Glauber dynamics of the Ising model with mixed couplings in a field on the square bilayer

Every site of the square bilayer (each site has 4 in-plane bonds and 1 interlayer bond) has a spin + or −. A configuration's weight has a factor 4/3 per in-plane bond with equal spins, 1/3 per interlayer bond with equal spins and 5 per +. At rate 1 each site is redrawn given the rest. Bound the generator's least nonzero decay rate Δ, for all large periodic systems whose sides are multiples of 6 cells.

All bounds and ranges are rounded outwards (lower limits down, upper ones up). The percentage width comes from the printed bounds.

Dobrushin's bound. A one-site difference between two coupled copies heals at rate 1. It spreads to a neighbour no faster than its influence, the total variation by which it changes that neighbour's law. So Δ ≥ 1 − Σ influence. Throughout, outside neighbours are treated as independent, even if shared or adjacent, which only adds cases. A site's law, as one neighbour (the partner) changes, with one row for each value of its odds:
other neighbours | odds +:− without the partner | P(+) if the partner is +, − | influence (decimals rounded up)
in-plane bond:
in-plane +++, interlayer + | 320:81 | 1280/1523, 80/107 | 0.0928
in-plane +++, interlayer − | 320:9 | 1280/1307, 80/83 | 0.0155
in-plane ++−, interlayer + | 20:9 | 80/107, 5/8 | 105/856
in-plane ++−, interlayer − | 20:1 | 80/83, 15/16 | 35/1328
in-plane +−−, interlayer + | 5:4 | 5/8, 15/31 | 35/248
in-plane +−−, interlayer − | 45:4 | 15/16, 135/151 | 105/2416
in-plane −−−, interlayer + | 45:64 | 15/31, 135/391 | 0.1387
in-plane −−−, interlayer − | 405:64 | 135/151, 1215/1471 | 0.0681
interlayer bond:
in-plane ++++ | 1280:81 | 1280/1523, 1280/1307 | 0.1389
in-plane +++− | 80:9 | 80/107, 80/83 | 1920/8881
in-plane ++−− | 5:1 | 5/8, 15/16 | 5/16
in-plane +−−− | 45:16 | 15/31, 135/151 | 1920/4681
in-plane −−−− | 405:256 | 135/391, 1215/1471 | 0.4808
With the largest influences rounded up, 1 − (4·35/248 + 1·0.4808) is about −0.045, so it fails.

Pairs. Minus the generator is a sum H of projectors hₓ = 1 − (conditional average over site x), which commute unless adjacent, so H² ≥ H + Σ{h,h′} over bonds. Also {h,h′} ≥ −c(h + h′), with c the two sites' maximal correlation given the rest. The largest distinct values:
bond | their odds without each other | joint weights | c²
in-plane | 5:4, 5:4 | [[25,15], [15,16]] | 175²/(40·31·40·31) = 1225/61504
interlayer | 405:256, 405:256 | [[164025,311040], [311040,65536]] | 0.2311
So the largest c on each bond equals the largest influence, and this gains nothing on Dobrushin.

The coefficient of h may depend on the other sites, which h leaves alone. An exact check shows {h,h′} + ah + a′h′ ≥ 0 with these a, listed by the site's odds without its partner, for partner +, −:
in-plane bond: 320:81 → 0.16, 0.005; 405:64 → 0.082, 0.019; 320:9 → 0.105, −0.039; 20:9 → 0.188, 0.026; 45:4 → 0.095, −0.01; 45:64 → 0.255, 0.1; 20:1 → 0.103, −0.029; 5:4 → 0.22, 0.059
interlayer bond: 1280:81 → 0.134, 0.352; 80:9 → 0.203, 0.502; 405:256 → 0.373, 0.696; 5:1 → 0.28, 0.642; 45:16 → 0.343, 0.722
Over its bonds, a site's a add up, for example, to 4·0.16 + 0.134 = 0.774 amid in-plane ++++, interlayer +; 0.005 + 3·0.188 + 0.203 = 0.772 amid in-plane +++−, interlayer +; 2·0.026 + 2·0.22 + 0.28 = 0.772 amid in-plane ++−−, interlayer +; 2·0.095 − 2·0.029 + 0.642 = 0.774 amid in-plane ++−−, interlayer −; 0.255 + 3·0.059 + 0.343 = 0.775 amid in-plane +−−−, interlayer +; 0.082 − 3·0.01 + 0.722 = 0.774 amid in-plane +−−−, interlayer −; 4·0.1 + 0.373 = 0.773 amid in-plane −−−−, interlayer +. The largest possible sum is 0.775, so Δ ≥ 0.225.

Clusters. A semidefinite program shares the products in H² among the bonds and the connected sets of k sites, so that each set's Σb{h,h′} + Σah is ≥ 0 for every boundary. Then Δ ≥ 1 − Σa, summed over the sets that contain a site.
k | shapes | boundary cases | Δ ≥ (each a constant) | Δ ≥ (each a depends on the neighbours) | unknowns in the latter | seconds
2 | 2 | 51 | fails (≈ −0.045) | 0.228 | 26 | 0.03
3 | 2 | 427 | 0.0496 | 0.298 | 107 | 0.8
4 | 7 | 4042 | 0.112 | 0.349 | 299 | 80
Without the positive products of non-neighbours, k = 4 gives 0.346.

Upper bound. Δ ≤ ⟨H²⟩/⟨H⟩ for any test function. Take Σεₓuₓ, with u = 1, −1 on +, − and ε changing sign across interlayer bonds only. With dₓ = hₓuₓ, the ratio is 1 + 2Σ_bonds Re(ε*ε′)⟨dd′⟩/Σ_sites |ε|²⟨d²⟩. Each average lies between its extremes over all boundary conditions of a surrounding patch:
patch | ⟨d²⟩ | ⟨dd′⟩ in-plane | ⟨dd′⟩ interlayer | Δ ≤
10 sites (0.04 s) | 0.35 to 0.785 | −0.0936 to −0.0175 | 0.103 to 0.168 | 0.780
14 sites (0.08 s) | 0.441 to 0.718 | −0.0867 to −0.0274 | 0.106 to 0.153 | 0.700
20 sites (2 s) | 0.477 to 0.673 | −0.0741 to −0.0396 | 0.11 to 0.135 | 0.602
Per cell, the last is 1 + (−8·0.0396 − 2·0.11)/(2·0.673). So 0.349 ≤ Δ ≤ 0.602, a width of 42% of the upper bound.